Error bounds on the number of promoted electrons in H₂Br⁺

H₂Br⁺ lies in the yz plane, with z pointing from Br along the bisector of its two equal bonds. It has Br–H = 1.45 Å and ∠HBrH = 93°. Ĥ is the Coulomb Hamiltonian of 8 electrons (28 more are frozen) in 6 orbitals: 8a₁² 4b₂² 9a₁² 4b₁² of Hartree–Fock (RHF) in cc-pVDZ, and the 2 virtual combinations closest to the STO-3G space. Its rounded integrals define a finite-basis problem, not the continuum one. Energies are in mEh, with totals counted from E(RHF) = −2573.193 Eh. The Fock levels are 8a₁ −1392 (83% on Br), 4b₂ −926 (57% on Br), 9a₁ −861 (79% on Br), 4b₁ −753 (100% on Br), 5b₂ −44 (57% on H) and 10a₁ 24 (63% on H). Percentages are uncertified weights of orbitals on sets of like atoms and, below, of vectors in excitations i → a of the RHF determinant (only the largest are listed).

ψ is the lowest of 37 ¹A₁ states (in C₂v), and A is the number of promoted electrons, the total occupation of the orbitals that RHF leaves empty. Operators are projected on these states. Enclose ⟨A⟩ in ψ from the means E, a and standard deviations σ, Δ of Ĥ, A in trial states φ: Ritz vectors in the Hartree–Fock determinant's Krylov spaces. A sharp floor under the second level may be used. Bounds are rounded outwards. Widths are taken from the printed bounds; other table entries, intermediate steps and diagnostics use unrounded values.

As an exception, ratios quoted in the text come from the printed numbers. Bounds on sin θ are rounded up, and the worst-case cos θ down.

The one-electron matrix of A has the rounded eigenvalues 0 (×4), 1 (×2). Filling the unrounded ones from either end with 4 pairs gives A₋ = 0 ≤ A ≤ A₊ = 4. The determinant is an eigenstate of A, with Δ = 0, and its σ² = 204² is 28% 4b₂ 9a₁ → 5b₂ 10a₁, 20% 4b₂² → 5b₂² and 9.6% 4b₂² → 10a₁². The second ¹A₁ level (59% 9a₁ → 10a₁), rounded down, is β = 504. A verified Cholesky factorization of Ĥ − β plus a rank-one term proves that only ψ lies below it (this step needs the whole matrix, and is not timed below).

Write ψ = φ cos θ + χ sin θ, with χ ⊥ φ. Any admixture of levels above β adds to the spread of φ's energy, so (Temple, Eckart) tan θ ≤ σ/(β − E), which for Krylov 2 is 69.25/(504 + 30.4): at worst, sin θ = 0.1286 and cos θ = 0.9916. If B ⪰ 0 has mean b in φ, Cauchy–Schwarz gives ⟨B⟩ ≥ ⟨ψ|B|φ⟩²/b ≥ (b cos θ − Δ sin θ)²/b for a positive bracket (Weinhold). Here a = 0.043 and Δ = 0.2914. For B = A the bracket is 0.043×0.9916 − 0.2914×0.1286 = 0.005, which adds next to nothing to A₋. For B = 4 − A the bracket is 3.957×0.9916 − 0.2914×0.1286 = 3.886, so ⟨A⟩ ≤ 4 − 3.886²/3.957 ≈ 0.19.

The same steps for each trial state, with the milliseconds taken to find it, give:
φ | dimension | ms | E | σ | a | Δ | sin θ ≤ | lower | upper
RHF | 1 | <0.1 | 0.0 | 204 | 0.000 | 0 | 0.376 | A₋ | 0.57
Krylov 2 | 2 | 0.1 | −30.4 | 69.2 | 0.043 | 0.291 | 0.129 | A₋ | 0.19
Krylov 4 | 4 | 0.2 | −33.0 | 11.9 | 0.054 | 0.327 | 0.0223 | 0.040 | 0.071
Krylov 6 | 6 | 0.3 | −33.1 | 2.06 | 0.0551 | 0.329 | 0.00384 | 0.0526 | 0.0578
Krylov 8 | 8 | 0.4 | −33.1 | 0.376 | 0.05514 | 0.329 | 0.000700 | 0.05467 | 0.05560
Krylov 12 | 12 | 0.5 | −33.1 | 0.0101 | 0.055140 | 0.329 | 1.88×10⁻⁵ | 0.055128 | 0.055153

Every other configuration has A ≥ 1, so the RHF determinant has a weight of at least 0.944847 in ψ. The width at Krylov 12 is 0.045% of 0.0551, the distance from RHF's 0 to the uncertified true 0.0551.

Diagonalization (uncertified) gives E₀ = −33.15 and ⟨A⟩ = 0.0551404, and locates the slack. For some of the trial states, the table compares the bound on sin θ that an exact E₀ would allow with the true value, and then shows what the error χ is made of and how much it changes ⟨A⟩:
φ | E − E₀ | Eckart's √((E − E₀)/(β − E₀)) | true sin θ | χ | cosine of χ and (A − a)φ | linear term, sin 2θ ⟨χ, Aφ⟩ | ⟨A⟩ − a
Krylov 2 | 2.8 | 0.072 | 0.047 | 64% doubles | 0.28 | 0.0077 | 0.012
Krylov 4 | 0.12 | 0.016 | 0.012 | 84% singles | 0.068 | 0.00055 | 0.00073
Krylov 6 | 0.0030 | 0.0024 | 0.0017 | 67% singles | 0.0074 | 8.5×10⁻⁶ | 1.3×10⁻⁵
Krylov 8 | 0.00012 | 0.00048 | 0.00040 | 76% singles | 0.013 | 3.4×10⁻⁶ | 3.6×10⁻⁶

At Krylov 4, the bound on sin θ is 1.9 times the truth: it allows for an error only 537 above E₀, while the root-mean-square excitation is 964. For Krylov 4, (A − a)φ is 94% doubles and χ mainly singles, and taking the two as parallel overstates the linear term 15-fold.

With Krylov 12's sin θ ≤ 1.88×10⁻⁵, other observables are bounded too:
observable | range | RHF | a | Δ | lower | upper
Br–H midpoint density, the density of all electrons halfway between those nuclei, averaged over the 2 such bonds (in a₀⁻³) | [0.041, 0.289] | 0.2346 | 0.2321306 | 0.0482 | 0.2321287 | 0.2321324
inverse-distance sum at Br, Σ1/r over the active electrons, with r measured from the Br nucleus (in a₀⁻¹) | [4.03, 5.66] | 4.9822 | 4.968397 | 0.328 | 4.968385 | 4.968410

Varying Br–H, with new orbitals, Krylov 12 gives:
Br–H | β − E | σ | sin θ ≤ | range | a | Δ | lower | upper
1.30 Å | 647 | 0.00534 | 8.26×10⁻⁶ | [0, 4] | 0.0383039 | 0.275 | 0.0382993 | 0.0383085
1.45 Å | 537 | 0.0101 | 1.88×10⁻⁵ | [0, 4] | 0.055140 | 0.329 | 0.055128 | 0.055153
1.70 Å | 391 | 0.0259 | 6.64×10⁻⁵ | [0, 4] | 0.09898 | 0.436 | 0.09892 | 0.09905
2.00 Å | 266 | 0.138 | 0.000519 | [0, 4] | 0.1816 | 0.579 | 0.1810 | 0.1823
2.30 Å | 184 | 0.464 | 0.00253 | [0, 4] | 0.2960 | 0.714 | 0.2923 | 0.2996

So ⟨A⟩ rises at each step from 1.30 Å to 2.30 Å.